Charge transfer with four strictly correlated electrons on 8 sites of a triangular lattice

A finite lattice model has four electrons, at most one per site. Along two unit vectors at 60°, the sites are A (4,0), B (3,1), C (0,2), D (1,2), E (2,2), F (0,3), G (1,3), H (0,4):

        A
       B
  C D E
   F G
    H

The Coulomb pair energy 120/r is rounded to w = 120, 69, 60, 45, 40, 35, 33, 30 at squared distances r² = 1, 3, 4, 7, 9, 12, 13, 16. For 0 ≤ x ≤ 0.9 the mean occupations are ρ = A x, B 0.4, C x, D 0.6, E 0.9 − x, F 0.4, G 1 − x, H 0.7. A plan is a mixture of configurations (lists of occupied sites) with these means, and V(x) is the least mean repulsion of any plan.

The pair energies are
    B  C   D   E   F   G   H
A 120 35  45  60  33  40  30
B     45  69 120  45  60  40
C        120  60 120  69  60
D            120 120 120  69
E                 69 120  60
F                    120 120
G                        120

Lower bounds. For a potential u on the sites, let c be the least of repulsion minus summed u over the 70 configurations. Averaging over a plan gives V(x) ≥ c + Σ u_i ρ_i(x), a line of slope u_A + u_C − u_E − u_G. Each u below is optimal at the stated x, and a configuration that attains c is in brackets.
1. At x = 0, u = (0, 92, 76, 196, 223, 196, 247, 167) has c = 442 − 666 = −224 (AEFG) and Σuρ = 797.4 − 394x, so V ≥ 573.4 − 394x.
2. At x = 0.9, u = (0, 44, 41, 73, 19, 99, 61, 31) has c = 398 − 184 = 214 (ABCF) and Σuρ = 200.8 − 39x, so V ≥ 414.8 − 39x.
3. Lines 1 and 2 cross at x ≈ 0.45, where u = (0, 56, 105, 184, 148, 171, 181, 110) has c = 305 − 363 = −58 (ACEH) and Σuρ = 592.4 − 224x, so V ≥ 534.4 − 224x.
4. Lines 1 and 3 cross at x ≈ 0.23, where u = (0, 92, 103, 223, 223, 174, 225, 118) has c = 384 − 564 = −180 (ADEH) and Σuρ = 748.5 − 345x, so V ≥ 568.5 − 345x.
5. Lines 2 and 3 cross at x ≈ 0.65, where u = (0, 44, 41, 104, 50, 99, 95, 34) has c = 418 − 238 = 180 (ABFG) and Σuρ = 283.4 − 104x, so V ≥ 463.4 − 104x.
6. Lines 3 and 4 cross at x ≈ 0.28, where u = (0, 83, 103, 187, 178, 174, 189, 118) has c = 384 − 483 = −99 (ADEH) and Σuρ = 646.8 − 264x, so V ≥ 547.8 − 264x.
7. Lines 3 and 5 cross at x ≈ 0.59, where u = (0, 56, 105, 184, 142, 165, 175, 104) has c = 305 − 351 = −46 (ACEH) and Σuρ = 574.4 − 212x, so V ≥ 528.4 − 212x.
8. Lines 2 and 5 cross at x ≈ 0.75, where u = (0, 44, 41, 104, 50, 99, 90, 29) has c = 432 − 247 = 185 (ABDF) and Σuρ = 274.9 − 99x, so V ≥ 459.9 − 99x.
9. Lines 4 and 6 cross at x ≈ 0.26, where u = (0, 92, 103, 196, 196, 174, 198, 118) has c = 384 − 510 = −126 (ADEH) and Σuρ = 681 − 291x, so V ≥ 555 − 291x.
10. Lines 3 and 6 cross at x ≈ 0.34, where u = (0, 56, 103, 187, 151, 174, 189, 118) has c = 384 − 456 = −72 (ADEH) and Σuρ = 611.7 − 237x, so V ≥ 539.7 − 237x.
11. Lines 5 and 7 cross at x ≈ 0.60, where u = (0, 46, 41, 106, 54, 101, 97, 36) has c = 418 − 244 = 174 (ABFG) and Σuρ = 293.2 − 110x, so V ≥ 467.2 − 110x.
12. Lines 2 and 8 cross at x ≈ 0.75, where u = (0, 44, 41, 75, 21, 99, 61, 29) has c = 398 − 184 = 214 (ABCF) and Σuρ = 202.4 − 41x, so V ≥ 416.4 − 41x.
13. Lines 3 and 10 cross at x ≈ 0.41, where u = (0, 56, 105, 187, 151, 174, 187, 116) has c = 384 − 454 = −70 (ADEH) and Σuρ = 608.3 − 233x, so V ≥ 538.3 − 233x.

Upper bounds. At both ends, and wherever the highest line changes, a plan attains it:
x = 0: 0.5 DEGH + 0.3 BEFG + 0.1 BDGH + 0.1 EFGH costs 0.5·609 + 0.3·534 + 0.1·478 + 0.1·609 = 573.4.
Lines 1 and 4, x = 4.9/49 = 0.1: 0.3 DEGH + 0.2 BDGH + 0.2 BEFG + 0.1 AEFG + 0.1 CEGH + 0.1 DEFH costs 0.3·609 + 0.2·478 + 0.2·534 + 0.1·442 + 0.1·489 + 0.1·558 = 534.
Lines 4 and 9, x = 13.5/54 = 0.25: 0.25 CEGH + 0.2 BDGH + 0.15 ADEH + 0.15 BDFG + 0.1 AEFG + 0.1 DEFH + 0.05 BEFG costs 0.25·489 + 0.2·478 + 0.15·384 + 0.15·534 + 0.1·442 + 0.1·558 + 0.05·534 = 482.25.
Lines 9 and 6, x = 7.2/27 = 4/15: 4/15 CEGH + 0.2 BDFG + 1/6 ADEH + 1/6 BDGH + 0.1 AEFG + 1/15 DEFH + 1/30 BEFH costs (4/15)·489 + 0.2·534 + (1/6)·384 + (1/6)·478 + 0.1·442 + (1/15)·558 + (1/30)·454 = 477.4.
Lines 6 and 10, x = 8.1/27 = 0.3: 0.3 CEGH + 0.2 ADEH + 0.2 BDFG + 0.1 AEFG + 0.1 BDFH + 0.1 BDGH costs 0.3·489 + 0.2·384 + 0.2·534 + 0.1·442 + 0.1·463 + 0.1·478 = 468.6.
Lines 10 and 13, x = 1.4/4 = 0.35: 0.25 ADEH + 0.25 CEGH + 0.2 BDFG + 0.1 BCGH + 0.1 BDFH + 0.05 ADFG + 0.05 AEFG costs 0.25·384 + 0.25·489 + 0.2·534 + 0.1·394 + 0.1·463 + 0.05·478 + 0.05·442 = 456.75.
Lines 13 and 3, x = 3.9/9 = 13/30: 4/15 BCGH + 1/6 ADEH + 1/6 CDEH + 2/15 ADFG + 2/15 AEFG + 0.1 BDFH + 1/30 BDFG costs (4/15)·394 + (1/6)·384 + (1/6)·489 + (2/15)·478 + (2/15)·442 + 0.1·463 + (1/30)·534 = 1312/3.
Lines 3 and 7, x = 6/12 = 0.5: 0.2 ACEH + 0.2 ADFG + 0.2 BCGH + 0.1 ADEH + 0.1 BDFG + 0.1 BDFH + 0.1 CDEH costs 0.2·305 + 0.2·478 + 0.2·394 + 0.1·384 + 0.1·534 + 0.1·463 + 0.1·489 = 422.4.
Lines 7 and 11, x = 61.2/102 = 0.6: 0.3 ACEH + 0.3 ADFG + 0.2 BCDH + 0.1 BCGH + 0.1 BDFH costs 0.3·305 + 0.3·478 + 0.2·403 + 0.1·394 + 0.1·463 = 401.2.
Lines 11 and 5, x = 3.8/6 = 19/30: 4/15 ACEH + 4/15 BCDH + 7/30 ADFG + 0.1 ADFH + 1/15 BCGH + 1/30 ABFG + 1/30 BCFG costs (4/15)·305 + (4/15)·403 + (7/30)·478 + 0.1·417 + (1/15)·394 + (1/30)·418 + (1/30)·459 = 5963/15.
Lines 5 and 8, x = 3.5/5 = 0.7: 0.2 ACDH + 0.2 ACEH + 0.2 BCDH + 0.1 ABFG + 0.1 ADFG + 0.1 ADFH + 0.1 BCFG costs 0.2·359 + 0.2·305 + 0.2·403 + 0.1·418 + 0.1·478 + 0.1·417 + 0.1·459 = 390.6.
Lines 8 and 12, x = 43.5/58 = 0.75: 0.35 ACDH + 0.15 ACEH + 0.15 BCFG + 0.1 ABFG + 0.1 ADFH + 0.1 BCDH + 0.05 ABDF costs 0.35·359 + 0.15·305 + 0.15·459 + 0.1·418 + 0.1·417 + 0.1·403 + 0.05·432 = 385.65.
Lines 12 and 2, x = 1.6/2 = 0.8: 0.4 ACDH + 0.1 ABCF + 0.1 ABFG + 0.1 ACEH + 0.1 ADFH + 0.1 BCDH + 0.1 BCFG costs 0.4·359 + 0.1·398 + 0.1·418 + 0.1·305 + 0.1·417 + 0.1·403 + 0.1·459 = 383.6.
x = 0.9: 0.5 ACDH + 0.2 ABCF + 0.1 ABCH + 0.1 ADFH + 0.1 BCFG costs 0.5·359 + 0.2·398 + 0.1·330 + 0.1·417 + 0.1·459 = 379.7.
Mixing neighbouring plans attains it in between, so V is exact throughout. Its greatest sag below its end-to-end chord is 43.39, and relative to that the largest gap was 85% with 2 lines, 15% with 3 or 4, 4.9% with 5, 2.5% with 6, 2.2% with 7 to 9 and 0.53% with 10 to 12.

At a kink two potentials are optimal, so their difference stops a combination of counts n from fluctuating:
x | slope | in every optimal plan
0.1 | −394 → −345 | 27n(CD) − 22n(FG) − 49n(H) = −44, and also n(FGH) = 2
0.25 | −345 → −291 | n(DEG) = 2
4/15 | −291 → −264 | 2n(E) + n(BDG) = 3
0.3 | −264 → −237 | n(BE) = 1
0.35 | −237 → −233 | n(C) − n(GH) = −1
13/30 | −233 → −224 | n(ABC) − n(GH) = 0
0.5 | −224 → −212 | n(ABCD) = 2
0.6 | −212 → −110 | 39n(A) + 34n(B) + 7n(CF) + 5n(H) − 5n(E) = 46, and also n(AB) = 1
19/30 | −110 → −104 | n(AC) − n(E) = 1
0.7 | −104 → −99 | n(GH) = 1
0.75 | −99 → −41 | n(DEG) = 1
0.8 | −41 → −39 | n(H) − n(DE) = 0
For any bias b between −212 and −110, V(x) − bx is least at x = 0.6.